The second gap of the optical superlattice −cos 6x − 1.5 cos 8x − 2 cos 10x

An atom on the infinite line has H = −d²/dx² + V with V = −cos 6x − 1.5 cos 8x − 2 cos 10x, of period π, in recoil units. Bound the gap between bands 2 and 3.

Bounds are rounded outwards (lower ones down, upper ones up). Percentages, and bounds on the gap for this V, come from the printed numbers.

V is even, so by Floquet theory gap n lies between the levels aₙ and bₙ that grow out of cos nx and sin nx. Here they are a₂ and b₂, of period π. Adding the amplitudes gives V ≥ v = −4.5.

a₂ is the second level among 1, cos 2x, cos 4x, …, where
V × 1 = −cos 6x − 1.5 cos 8x − 2 cos 10x
V cos 2x = −0.5 cos 4x − 0.75 cos 6x − 1.5 cos 8x − 0.75 cos 10x − cos 12x
V cos 4x = −0.5 cos 2x − 0.75 cos 4x − cos 6x − 0.5 cos 10x − 0.75 cos 12x − cos 14x
V cos 6x = −0.5 − 0.75 cos 2x − cos 4x − 0.5 cos 12x − 0.75 cos 14x − cos 16x
V cos 8x = −0.75 − 1.5 cos 2x − 0.5 cos 14x − 0.75 cos 16x − cos 18x
Twice the mean of f(H − E)g, for f and g up to cos 8x, is the matrix

  [−2E, 0, 0, −1, −1.5]
  [0, 4 − E, −0.5, −0.75, −1.5]
  [0, −0.5, 15.25 − E, −1, 0]
  [−1, −0.75, −1, 36 − E, 0]
  [−1.5, −1.5, 0, 0, 64 − E]

At E = 3.922 its pivots in Gaussian elimination (exact in sign) are −7.84, 0.0780, 8.12, 20.8 and −1.24. As two are negative, min–max gives a₂ < 3.922. On the omitted waves H − E ≥ q² + v − E, where q ≥ 10 is the wave number. So the Schur complement is at least the matrix minus Σ uuᵀ/(q² + v − E), with u each wave's column of couplings. For the lower bound take E = 3.906:

omitted | u | denominator
cos 10x | (−2, −0.75, −0.5, 0, 0) | 100 − 4.5 − 3.906 = 91.594
cos 12x | (0, −1, −0.75, −0.5, 0) | 144 − 4.5 − 3.906 = 135.594
cos 14x | (0, 0, −1, −0.75, −0.5) | 196 − 4.5 − 3.906 = 187.594
cos 16x | (0, 0, 0, −1, −0.75) | 256 − 4.5 − 3.906 = 247.594
cos 18x | (0, 0, 0, 0, −1) | 324 − 4.5 − 3.906 = 315.594

The entries that change are
(1, 1): −7.812 − 4/91.594 ≈ −7.85567
(1, 2): 0 − 1.5/91.594 ≈ −0.01638
(1, 3): 0 − 1/91.594 ≈ −0.01092
(2, 2): 0.094 − 0.5625/91.594 − 1/135.594 ≈ 0.08048
(2, 3): −0.5 − 0.375/91.594 − 0.75/135.594 ≈ −0.50963
(2, 4): −0.75 − 0.5/135.594 ≈ −0.75369
(3, 3): 11.344 − 0.25/91.594 − 0.5625/135.594 − 1/187.594 ≈ 11.33179
(3, 4): −1 − 0.375/135.594 − 0.75/187.594 ≈ −1.00676
(3, 5): 0 − 0.5/187.594 ≈ −0.00267
(4, 4): 32.094 − 0.25/135.594 − 0.5625/187.594 − 1/247.594 ≈ 32.08512
(4, 5): 0 − 0.375/187.594 − 0.75/247.594 ≈ −0.00503
(5, 5): 60.094 − 0.25/187.594 − 0.5625/247.594 − 1/315.594 ≈ 60.08723

The pivots become −7.86, 0.0805, 8.11, 21.1 and 1.51. As only one is negative, a₂ ≥ 3.906.

b₂ is the lowest level among sin 2x, sin 4x, sin 6x, …, where
V sin 2x = 0.5 sin 4x + 0.75 sin 6x + 0.5 sin 8x − 0.75 sin 10x − sin 12x
V sin 4x = 0.5 sin 2x + 0.75 sin 4x + sin 6x − 0.5 sin 10x − 0.75 sin 12x − sin 14x
V sin 6x = 0.75 sin 2x + sin 4x − 0.5 sin 12x − 0.75 sin 14x − sin 16x
V sin 8x = 0.5 sin 2x − 0.5 sin 14x − 0.75 sin 16x − sin 18x
V sin 10x = −0.75 sin 2x − 0.5 sin 4x − 0.5 sin 16x − 0.75 sin 18x − sin 20x
Up to sin 10x the matrix is

  [4 − E, 0.5, 0.75, 0.5, −0.75]
  [0.5, 16.75 − E, 1, 0, −0.5]
  [0.75, 1, 36 − E, 0, 0]
  [0.5, 0, 0, 64 − E, 0]
  [−0.75, −0.5, 0, 0, 100 − E]

At E = 3.955 its pivots are 0.0450, 7.24, 12.1, 34.1 and −1.45. As one is negative, b₂ < 3.955. For the lower bound take E = 3.948:

omitted | u | denominator
sin 12x | (−1, −0.75, −0.5, 0, 0) | 144 − 4.5 − 3.948 = 135.552
sin 14x | (0, −1, −0.75, −0.5, 0) | 196 − 4.5 − 3.948 = 187.552
sin 16x | (0, 0, −1, −0.75, −0.5) | 256 − 4.5 − 3.948 = 247.552
sin 18x | (0, 0, 0, −1, −0.75) | 324 − 4.5 − 3.948 = 315.552
sin 20x | (0, 0, 0, 0, −1) | 400 − 4.5 − 3.948 = 391.552

The entries that change are
(1, 1): 0.052 − 1/135.552 ≈ 0.0446228
(1, 2): 0.5 − 0.75/135.552 ≈ 0.4944671
(1, 3): 0.75 − 0.5/135.552 ≈ 0.7463114
(2, 2): 12.802 − 0.5625/135.552 − 1/187.552 ≈ 12.7925184
(2, 3): 1 − 0.375/135.552 − 0.75/187.552 ≈ 0.9932346
(2, 4): 0 − 0.5/187.552 ≈ −0.0026659
(3, 3): 32.052 − 0.25/135.552 − 0.5625/187.552 − 1/247.552 ≈ 32.0431170
(3, 4): 0 − 0.375/187.552 − 0.75/247.552 ≈ −0.0050291
(3, 5): 0 − 0.5/247.552 ≈ −0.0020198
(4, 4): 60.052 − 0.25/187.552 − 0.5625/247.552 − 1/315.552 ≈ 60.0452257
(4, 5): 0 − 0.375/247.552 − 0.75/315.552 ≈ −0.0038916
(5, 5): 96.052 − 0.25/247.552 − 0.5625/315.552 − 1/391.552 ≈ 96.0466536

The pivots become 0.0446, 7.31, 12.3, 34.6 and 1.59. As none is negative, b₂ ≥ 3.948.

So 0.026 ≤ b₂ − a₂ ≤ 0.049. With other numbers of waves in each sector:

waves | a₂ | b₂ | uncertainty/gap | time
2 | [3.89, 4.01] | [3.944, 3.981] | 385% | 3 ms
3 | [3.901, 3.978] | [3.947, 3.965] | 233% | 3 ms
4 | [3.904, 3.959] | [3.947, 3.961] | 169% | 2 ms
5 | [3.906, 3.922] | [3.9480, 3.9550] | 56% | 2 ms
6 | [3.9072, 3.9154] | [3.948312, 3.948333] | 20% | 2 ms
7 | [3.907490, 3.907536] | [3.9483124, 3.9483155] | 0.12% | 2 ms
8 | [3.907490, 3.907505] | [3.94831254, 3.94831305] | 0.038% | 3 ms
9 | [3.9074911, 3.9074955] | [3.94831254, 3.94831304] | 0.012% | 3 ms
10 | [3.90749120, 3.90749182] | [3.94831254, 3.94831264] | 0.0018% | 3 ms
11 | [3.90749121, 3.90749135] | [3.94831254, 3.94831255] | 0.00037% | 3 ms

The gap therefore lies in [0.04082119, 0.04082134].

No sum of the steps 6, 8 and 10 takes wave number −2 to 2, so this gap opens only through scattering that includes a backward step.

Changing one amplitude:

amplitude of cos 10x | a₂ − b₂
2 | [0.0350, 0.0351]
0 | [−0.00309, −0.00308]
−1 | [−0.0221, −0.0220]
−2 | [−0.0409, −0.0408]
−4 | [−0.0781, −0.0780]
−6 | [−0.115, −0.114]

The change of sign proves that gap 2 closes for some amplitude between 0 and 2.